Energy bounds for the spin-½ Heisenberg chain with bonds from the substitution A → AB, B → BBA

An infinite chain has spins Sₙ of length ½ (ħ = 1). A bond of type A adds −2 Sₙ·Sₙ₊₁ to H, and one of type B adds Sₙ·Sₙ₊₁. The letters are those of the infinite word that A → AB, B → BBA generates. Bound the ground-state energy per site, e.

Bounds are rounded outwards (lower ones down, upper ones up). Gaps come from the printed bounds.

The word begins ABBBABBABBAABBBABBAABBBA. The letter counts transform by [[1, 1], [1, 2]], with leading eigenvalue (3 + √5)/2, so A and B have frequencies (3 − √5)/2 and (−1 + √5)/2. Counting longer words in the substituted ones gives theirs likewise. Share each term equally among the windows of three spins that hold it. H is the sum of the windows' operators, so e is at least the mean of their lowest levels.

bonds | frequency | operator | lowest level
AA | (5 − 2√5)/5 | −S₁·S₂ − S₂·S₃ | −0.5
AB | (5 − √5)/10 | −S₁·S₂ + 0.5 S₂·S₃ | (1 − 2√7)/8 ≈ −0.5364
BA | (5 − √5)/10 | 0.5 S₁·S₂ − S₂·S₃ | (1 − 2√7)/8 ≈ −0.5364
BB | (−5 + 3√5)/5 | 0.5 S₁·S₂ + 0.5 S₂·S₃ | −0.5

So e ≥ −0.5202.

On four spins equal shares give −0.5104. Shares may depend on the word, if they still add up along the chain. These optimized and rounded ones do better:

bonds | frequency | operator | lowest level
AAB | (5 − 2√5)/5 | −0.3 S₁·S₂ − 0.7 S₂·S₃ | −0.25
ABA | (25 − 11√5)/10 | −S₁·S₂ + S₂·S₃ − S₃·S₄ | (1 − 2√7)/4 ≈ −1.0729
ABB | −2 + √5 | −S₁·S₂ + 0.7 S₂·S₃ + 0.3 S₃·S₄ | −0.7226
BAA | (5 − 2√5)/5 | −0.7 S₂·S₃ − 0.3 S₃·S₄ | −0.25
BAB | (−5 + 3√5)/10 | 0 | 0
BBA | −2 + √5 | 0.3 S₁·S₂ + 0.7 S₂·S₃ − S₃·S₄ | −0.7226
BBB | (5 − 2√5)/5 | 0.3 S₁·S₂ + 0.4 S₂·S₃ + 0.3 S₃·S₄ | −(5 + 2√7)/20 ≈ −0.5146

So e ≥ −0.4916.

On five spins equal shares give −0.4954. These optimized and rounded ones do better:

bonds | frequency | operator | lowest level
AABA | (25 − 11√5)/10 | −0.4 S₁·S₂ − 1.6 S₂·S₃ + 0.8 S₃·S₄ − 0.7 S₄·S₅ | −1.0924
AABB | (−15 + 7√5)/10 | −0.4 S₁·S₂ − 1.1 S₂·S₃ + 0.2 S₃·S₄ + 0.1 S₄·S₅ | −0.5005
ABAB | (25 − 11√5)/10 | −0.3 S₁·S₂ + 0.2 S₂·S₃ − 0.3 S₃·S₄ | (1 − √13)/10 ≈ −0.2606
ABBA | (−15 + 7√5)/5 | −0.8 S₁·S₂ + 0.7 S₂·S₃ + 0.7 S₃·S₄ − 0.8 S₄·S₅ | −(7 + √1145)/40 ≈ −1.0209
ABBB | (5 − 2√5)/5 | −0.8 S₁·S₂ + 0.7 S₂·S₃ + 0.4 S₃·S₄ + 0.1 S₄·S₅ | −0.7667
BAAB | (5 − 2√5)/5 | 0 | 0
BABB | (−5 + 3√5)/10 | −0.2 S₂·S₃ + 0.2 S₃·S₄ + 0.1 S₄·S₅ | −0.1933
BBAA | (5 − 2√5)/5 | 0.1 S₁·S₂ + 0.2 S₂·S₃ − 0.8 S₃·S₄ − 0.1 S₄·S₅ | −0.3550
BBAB | (−15 + 7√5)/5 | 0.1 S₁·S₂ + 0.2 S₂·S₃ − 0.2 S₃·S₄ | −0.1933
BBBA | (5 − 2√5)/5 | 0.1 S₁·S₂ + 0.4 S₂·S₃ + 0.7 S₃·S₄ − 0.8 S₄·S₅ | −0.7667

So e ≥ −0.4781.

From above, cut the chain into blocks in symmetrized ground states, so that cut bonds average to zero. For example, open blocks have ground energies −0.500 for A, −0.750 for B, −1.545 for AAB, −1.541 for ABA, −1.432 for ABB, −1.732 for BAB and −1.616 for BBB. Optimized cuts give e ≤ −0.335 for blocks of up to 2 spins, −0.398 for 4, −0.419 for 6, −0.430 for 8, −0.436 for 10, −0.442 for 12 and −0.443 for 14. With up to six, the main blocks are BABBA (30% of the spins), BAAB (25%) and AABAB (24%). After 7 substitutions A and B become blocks of 610 and 987 spins that tile the chain with the frequencies of A and B. On them, matrix-product states of bond dimension 16 have energies of at most −280.59 and −454.44, so the mean energy over the mean length gives e ≤ −0.4603.

In the optimized lower bounds below, each window may pass to the next any operator on their common spins, which can beat the shares printed above. A gap is the distance to −0.4603, as a fraction of |e| ≈ 0.4603.

spins | words | equal shares | gap | optimized | gap | time
3 | 4 | −0.5202 | 13% | −0.5202 | 13% | 0.09 s
4 | 7 | −0.5104 | 11% | −0.488 | 6.0% | 0.2 s
5 | 10 | −0.4954 | 7.6% | −0.474 | 3.0% | 0.5 s
6 | 14 | −0.491 | 6.7% | −0.4686 | 1.8% | 1 s
7 | 17 | −0.485 | 5.4% | −0.4645 | 0.91% | 2 s
8 | 20 | −0.482 | 4.7% | −0.4631 | 0.61% | 16 s

Hence −0.4631 ≤ e ≤ −0.4603. The lower bound comes from the optimized windows of eight spins in this table, by a separate certificate that is not printed.